Ground-state positivity for seven Pauli strings on two qubits

Each site has a spin ½ with Pauli matrices X, Y, Z, and a string is a product of these. Without a trial state, bound ⟨O⟩ from below in every ground state, for
  (a) H = −2Z₂ + 2X₁X₂ − 2Z₁X₂ − Y₁X₂ − 2Y₁Z₂ + 2X₁Y₂ − 2Y₁Y₂
    O = −X₁X₂
  (b) H = Z₂ − X₁X₂ − Z₁X₂ − Y₁X₂ − Y₁Z₂ + X₁Y₂ − Y₁Y₂
    O = Y₁Y₂

Lower bounds are rounded down. Percentages come from the rounded numbers as printed.

(a) No operator A can lower a ground state's energy E₀, so ⟨A†[H, A]⟩ = ⟨A†(H − E₀)A⟩ ≥ 0. Write Re for the Hermitian part. Squares have nonnegative means in any state. A commutator with H has mean 0 in any eigenstate. Take
  A₁ = 2Z₁Z₂ + 2iX₁ − iY₁
    [H, A₁] = 8iY₂ + 8Y₁X₂ + 4X₁X₂ − 8iX₁ − 8Z₁Z₂ − 4Z₁Y₂
    Re(A₁†[H, A₁]) = −32 + 36Z₁X₂ + 36X₁Y₂ − 8Y₁Y₂ + 32Y₁Z₂ + 8X₁Z₂
  A₂ = 2Z₂ − 2iX₁X₂ + iY₁X₂
    [H, A₂] = (−8 − 8i)X₁Y₂ + (4 + 4i)Y₁Y₂ + 8iZ₁Y₂ − 8Y₁ − 4X₁ + 4Y₂ + 8iX₁X₂ − 12Z₂ − 8iY₁X₂
    Re(A₂†[H, A₂]) = −48 + 20Z₂ − 16X₁X₂ + 8Y₁X₂ + 36Z₁X₂ − 28Y₁Z₂ − 24X₁Z₂ − 40X₁Y₂ + 28Y₁Y₂
  A₃ = 8X₁X₂ + 3Y₁Z₂ + 2iX₁Y₂ + 5iY₁ − Z₁Y₂ + 2Z₁Z₂
    A₃†A₃ = 107 + 48Z₁Y₂ − 32Z₂ − 80Z₁X₂ − 16Y₁Z₂ − 32Y₁Y₂ − 6X₁X₂ + 4Y₁ − 10X₁Y₂ + 20X₁Z₂
  i[H, Y₁]/2 = −2Z₁X₂ − 2X₁X₂ − 2Z₁Y₂, whose mean is 0
  i[H, Z₂]/2 = 2X₁Y₂ − 2Z₁Y₂ − Y₁Y₂ − 2X₁X₂ + 2Y₁X₂, whose mean is 0
Let W = 28Re(A₁†[H, A₁]) + 19Re(A₂†[H, A₂]) + 12A₃†A₃ + 366(i[H, Y₁]/2) − 76(i[H, Z₂]/2), and compare it with O term by term:
operator | coefficient in W | in 956·O
X₁X₂ | 19·(−16) + 12·(−6) + 366·(−2) − 76·(−2) = −956 | −956
Z₁X₂ | 28·36 + 19·36 + 12·(−80) + 366·(−2) = 0 | 0
X₁Y₂ | 28·36 + 19·(−40) + 12·(−10) − 76·2 = −24 | 0
Y₁Y₂ | 28·(−8) + 19·28 + 12·(−32) − 76·(−1) = 0 | 0
Y₁Z₂ | 28·32 + 19·(−28) + 12·(−16) = 172 | 0
X₁Z₂ | 28·8 + 19·(−24) + 12·20 = 8 | 0
Z₂ | 19·20 + 12·(−32) = −4 | 0
Y₁X₂ | 19·8 − 76·2 = 0 | 0
Z₁Y₂ | 12·48 + 366·(−2) − 76·(−2) = −4 | 0
Y₁ | 12·4 = 48 | 0
1 | 28·(−32) + 19·(−48) + 12·107 = −524 | 0
So 956·O = W + 524 + 24X₁Y₂ − 172Y₁Z₂ − 8X₁Z₂ + 4Z₂ + 4Z₁Y₂ − 48Y₁. As ⟨W⟩ ≥ 0 and no string's mean exceeds 1 in size, ⟨O⟩ ≥ (524 − 24 − 172 − 8 − 4 − 4 − 48)/956 = 66/239 ≥ 0.2761.

Numerically (uncertified) the mean is 0.411, of which the bound proves 67%.

(b) Take
  A₁ = Z₁ + Y₁ + iX₁Z₂
    [H, A₁] = 2iY₁X₂ − 2iZ₁X₂ − 2Y₂ − 2X₂ − 2iY₁Y₂ + 2iZ₁Y₂ − 2iX₁Z₂ − 2Z₁ − 2iX₁Y₂
    Re(A₁†[H, A₁]) = −4 + 6X₁X₂ − 6Z₁Y₂ − 4Z₁X₂ − 4Y₁X₂ − 6X₁Y₂ + 4Y₁Z₂ − 2Z₁Z₂ − 2Y₁Y₂
  A₂ = 12Y₁Z₂ + 7iX₁ + 3iZ₁ + 3iY₁ − 2X₁Z₂
    [H, A₂] = 6X₁Z₂ − 14Z₁Z₂ − 20Z₁Y₂ − 28iX₂ + 8Y₁X₂ − 8Z₁X₂ + 20iY₂ + 6X₁Y₂ + 6Y₁Y₂ − 4iZ₁
    Re(A₂†[H, A₂]) = −24 − 18Z₁Z₂ − 524X₁X₂ + 570Y₁Y₂ + 102X₁Y₂ + 172Y₁X₂ − 112Z₁X₂ + 100Z₁Y₂ + 124Y₁Z₂ + 6X₁Z₂
  A₃ = 6Z₂ − 4iZ₁Y₂ − iY₁Y₂
    [H, A₃] = −8Z₁X₂ + (−2 − 12i)Y₁X₂ + 12iX₁Y₂ + 12iZ₁Y₂ − 10Z₂ + 12iY₁Y₂ − 8Y₁ + 12iX₁X₂ + 2X₂ + 2Z₁ − 8X₁
    Re(A₃†[H, A₃]) = −120 − 34Z₂ − 8Z₁Y₂ + 104Y₁Y₂ + 72X₁X₂ + 112Z₁X₂ + 82Y₁X₂ − 94Y₁Z₂ − 106X₁Y₂ + 32Z₁Z₂ − 96X₁Z₂
  i[H, Z₂]/2 = −X₁Y₂ − Z₁Y₂ − Y₁Y₂ − X₁X₂ + Y₁X₂, whose mean is 0
  i[H, Z₁]/2 = −Y₁X₂ + X₁X₂ + X₁Z₂ + Y₁Y₂ + X₁Y₂, whose mean is 0
Let W = 23Re(A₁†[H, A₁]) + Re(A₂†[H, A₂]) + 2Re(A₃†[H, A₃]) − 54(i[H, Z₂]/2) + 188(i[H, Z₁]/2):
operator | in W | in 974·O
Y₁Y₂ | 23·(−2) + 570 + 2·104 − 54·(−1) + 188 = 974 | 974
X₁X₂ | 23·6 − 524 + 2·72 − 54·(−1) + 188 = 0 | 0
Z₁Y₂ | 23·(−6) + 100 + 2·(−8) − 54·(−1) = 0 | 0
Z₁X₂ | 23·(−4) − 112 + 2·112 = 20 | 0
Y₁X₂ | 23·(−4) + 172 + 2·82 − 54 + 188·(−1) = 2 | 0
X₁Y₂ | 23·(−6) + 102 + 2·(−106) − 54·(−1) + 188 = −6 | 0
Y₁Z₂ | 23·4 + 124 + 2·(−94) = 28 | 0
Z₁Z₂ | 23·(−2) − 18 + 2·32 = 0 | 0
X₁Z₂ | 6 + 2·(−96) + 188 = 2 | 0
Z₂ | 2·(−34) = −68 | 0
1 | 23·(−4) − 24 + 2·(−120) = −356 | 0
So 974·O = W + 356 − 20Z₁X₂ − 2Y₁X₂ + 6X₁Y₂ − 28Y₁Z₂ − 2X₁Z₂ + 68Z₂. Thus ⟨O⟩ ≥ (356 − 20 − 2 − 6 − 28 − 2 − 68)/974 = 115/487 ≥ 0.2361.

Numerically the mean is 0.463, of which the bound proves 51%.